An electron in a disc with a magnetic field and a flux line: Temple and Lehmann bounds

In effective atomic units, H = ½(−i∇ + A)² acts in the 2D continuum region r < 3, with ψ = 0 at r = 3. The vector potential A_φ = ½r + 0.25/r describes a uniform field B = 1 and a line of 0.25 flux quanta at the centre. States go as e^(imφ). The wave function is regular at r = 0. Enclose E, the lowest level with m = −2. Levels are counted within that sector.

Bounds, including intermediate ones, are rounded outwards (lower ones down, upper ones up). Gaps and percentages come from the printed numbers.

If E < ρ ≤ E₂, the second level, then (H − E)(H − ρ) ≥ 0. That gives Temple's E ≥ ⟨H⟩ − variance/(ρ − ⟨H⟩) whenever ⟨H⟩ < ρ. Here ½(m/r + A_φ)² = (49/32)/r² − 0.875 + 0.125r², so the kinetic energy has angular momentum 7/4. Since −0.875 + 0.125r² ≥ −0.875, and the second level without it is at least 3.62, E₂ ≥ 2.745. Rounding down, take ρ = 2.7.

Put r = 3x and write the radial function as r^(7/4) f(x). On 0 < x < 1,
  Hf = [−4x f″ − 18f′ − (63x − 81x³)f]/(72x).
The measure is x^(9/2) dx, and f needs f(1) = 0. The first three basis functions are
  f₁ = 1 − x²,  Hf₁ = −19/72 + 2x² − (9/8)x⁴
  f₂ = x² − x⁴,  Hf₂ = −11/18 + (19/24)x² + 2x⁴ − (9/8)x⁶
  f₃ = x⁴ − x⁶,  Hf₃ = −(5/3)x² + (55/24)x⁴ + 2x⁶ − (9/8)x⁸
i, j | ⟨fᵢ, fⱼ⟩ | ⟨fᵢ, Hfⱼ⟩ | ⟨Hfᵢ, Hfⱼ⟩
1, 1 | 64/3135 | 14764/648945 | 225517/3893670
1, 2 | 64/6555 | 868/58995 | 729689/10973070
2, 2 | 64/11799 | 22588/1828845 | 2274373/25603830
1, 3 | 64/11799 | 196/19251 | 5309327/76811490
2, 3 | 64/19251 | 377612/38405745 | 33205409/332849790
3, 3 | 64/29295 | 45124/5255523 | ≈0.118695735

Alone, f₁ has ⟨H⟩ = 3691/3312 ≈ 1.114 and variance 1.595. Subtracting 1.595/1.586 ≈ 1.006 gives E ≥ 0.10.
The 2×2 secular equation 17856ε² − 102272ε + 74777 = 0 has roots 0.86042 and 4.8672 (rounded up), so E ≤ 0.86042. Lehmann's vector, which maximizes the Temple bound, is near
  f = 3f₁ − 2f₂ = 3 − 5x² + 2x⁴,
  Hf = 31/72 + (53/12)x² − (59/8)x⁴ + (9/4)x⁶,
with ⟨H⟩ = 390293/443920 ≈ 0.8792 and variance 0.1176. Subtracting 0.1176/1.821 ≈ 0.0646 gives E ≥ 0.8146.
The 3×3 secular equation ε³ − 16.8317ε² + 55.5842ε − 35.3843 ≈ 0 has roots 0.83923, 3.3297 and 12.663 (rounded up), so E ≤ 0.83923. Lehmann's vector is near
  f = 12f₁ − 14f₂ + 5f₃ = 12 − 26x² + 19x⁴ − 5x⁶,
  Hf = 97/18 + (55/12)x² − (721/24)x⁴ + (103/4)x⁶ − (45/8)x⁸,
with ⟨H⟩ ≈ 0.84497 and variance 0.01643. Subtracting 0.01643/1.855 ≈ 0.00886 gives E ≥ 0.83611.

More polynomials close the gap, which is given relative to Δ = E₂ − E ≈ 2.31:
functions | Ritz upper | Temple with Ritz's vector | Lehmann lower | gap/Δ | seconds
1 | 1.2 | 0.1 | 0.1 | 0.48 | 0.001
2 | 0.861 | 0.680 | 0.818 | 0.019 | 0.002
3 | 0.8393 | 0.8215 | 0.8362 | 0.0013 | 0.003
4 | 0.83831 | 0.83750 | 0.83813 | 7.8e-5 | 0.004
6 | 0.838282304 | 0.838282012 | 0.838282241 | 2.7e-8 | 0.007

The lower bound that each floor gives, with three functions (the last is min Hψ/ψ for a polynomial with one node):
floor | ρ | Lehmann
potential's minimum | 2.745 | 0.83647
local energy | 3.14 | 0.83815
At ρ = 2.7, raising the lower bound from 0.8362 to 0.838282241 closes 67% of the 3-function gap.

The sector's lowest level of H + gr² is concave in g, with slope ⟨r²⟩. Local-energy bounds put it above 0.87075 at g = 0.01, above 0.80558 at g = −0.01 and below 0.83829 at g = 0. The two chords give 3.246 ≤ ⟨r²⟩ ≤ 3.271.